Exactly solvable pieces for the SU(6) Heisenberg model on the dice lattice

SU(6) spins, each with six colours, sit on the infinite dice lattice (the dual of the tiling 3.6.3.6). Its 2D cell has three sites (A, B1, B2), and B1(1,0) is B1 shifted by (1,0) cells. Each cell's six bonds are equivalent, with J = 1: A–B1, A–B1(1,0), A–B1(0,1), A–B2, A–B2(−1,0), A–B2(0,−1).
H = Σ J Pᵢⱼ counts each bond once, and Pᵢⱼ swaps two sites' colours. Bound the ground-state energy per site, e.

Decimal bounds are rounded outwards (lower ones down, upper ones up). Gaps and percentages come from the printed numbers.

Let p be the mean of ⟨P⟩ over the bonds. There are 2 bonds per site, so e = 2p. An operator inequality on a small piece, averaged over its symmetry copies, constrains p in any state. Minimizing e under such constraints gives a lower bound. A piece's sites are numbered as listed. The sum C of all swaps within a set equals Σ (column − row) over the boxes of its Young diagram, which has at most six rows, and subsets' diagrams combine by the Littlewood–Richardson rule. Diagrams are given by row lengths, in the order of the C terms.

Single bonds allow −1 ≤ p ≤ 1, so e ≥ −2, with the optimum p = −1.

Stars.
(a) On the six-arm star {A, B1, B2, B1(1,0), B1(0,1), B2(−1,0), B2(0,−1)}, P₁₂+P₁₃+P₁₄+P₁₅+P₁₆+P₁₇ = C(1…7) − C(2…7) has minimum −5, at [2,1⁵] [2,1⁴] (C = −14, −9), and next −4, for example at [2,2,1³] [2,2,1,1] (C = −9, −5). Its six bonds give 6p ≥ −5, which the last optimum's −6 violates.
By (a), e = (1/3)(6p) ≥ −5/3, now at p = −5/6.

Complete multipartite pieces gain nothing, as p = −5/6 still satisfies the one inequality kept for these pieces: 4p ≥ −4, from equal weights on the square {A, A(1,0), B2, B1(1,0)} (opposite corners first).

Trial states give upper bounds.
A group of n sites, antisymmetrized in n colours, has P = −1 inside. Between groups of n and m sites with s colours in common, ⟨P⟩ = s/(nm).
Colour {A, B2, A(1,0), B1(1,0), B1(0,1)} with 1,2,3,4,5 and {B1, A(−1,0), B2(−1,0), B2(−2,0)} with 1,2,3,6, and repeat by (1,1) and (1,−2). Then p = (8 × (−1) + 9 × 3/20 + 1/5)/18 = −43/120, so e ≤ −43/60 < −0.7166.
Colour {A, B2, A(0,1), B1(1,0), B1(0,1), B2(0,1)} with 1,2,3,4,5,6, and repeat by (1,0) and (1,−2). Then p = (6 × (−1) + 6 × 1/6)/12 = −5/12, so e ≤ −5/6 < −0.8333.
Random colours have e = 1/3, and the second state gains 7/6 on that.

Each row keeps the pieces above it, except in the last column. Gaps run from the exact fractions above to the −5/6 of the second state, relative to that gain.
pieces added | inequalities kept for these pieces (the strongest for each left side) | e ≥ | gap | e ≥ from these and single bonds
single bonds | 2 | −2.0000 | 100% | −2.0000
stars | 1 | −1.6667 | 71% | −1.6667
complete multipartite pieces | 1 | −1.6667 | 71% | −2.0000

So −1.6667 ≤ e ≤ −0.8333.

With unweighted pieces alone, the bound depends on the number of colours as follows:
colours | inequalities that decide | e ≥
2 | 6p ≥ −1 (six-arm star) | −1/3
3 | 6p ≥ −2 (six-arm star) | −2/3
4 | 6p ≥ −3 (six-arm star) | −1
5 | 6p ≥ −4 (six-arm star) | −4/3
6 | 6p ≥ −5 (six-arm star) | −5/3
8 | p ≥ −1 (bond) | −2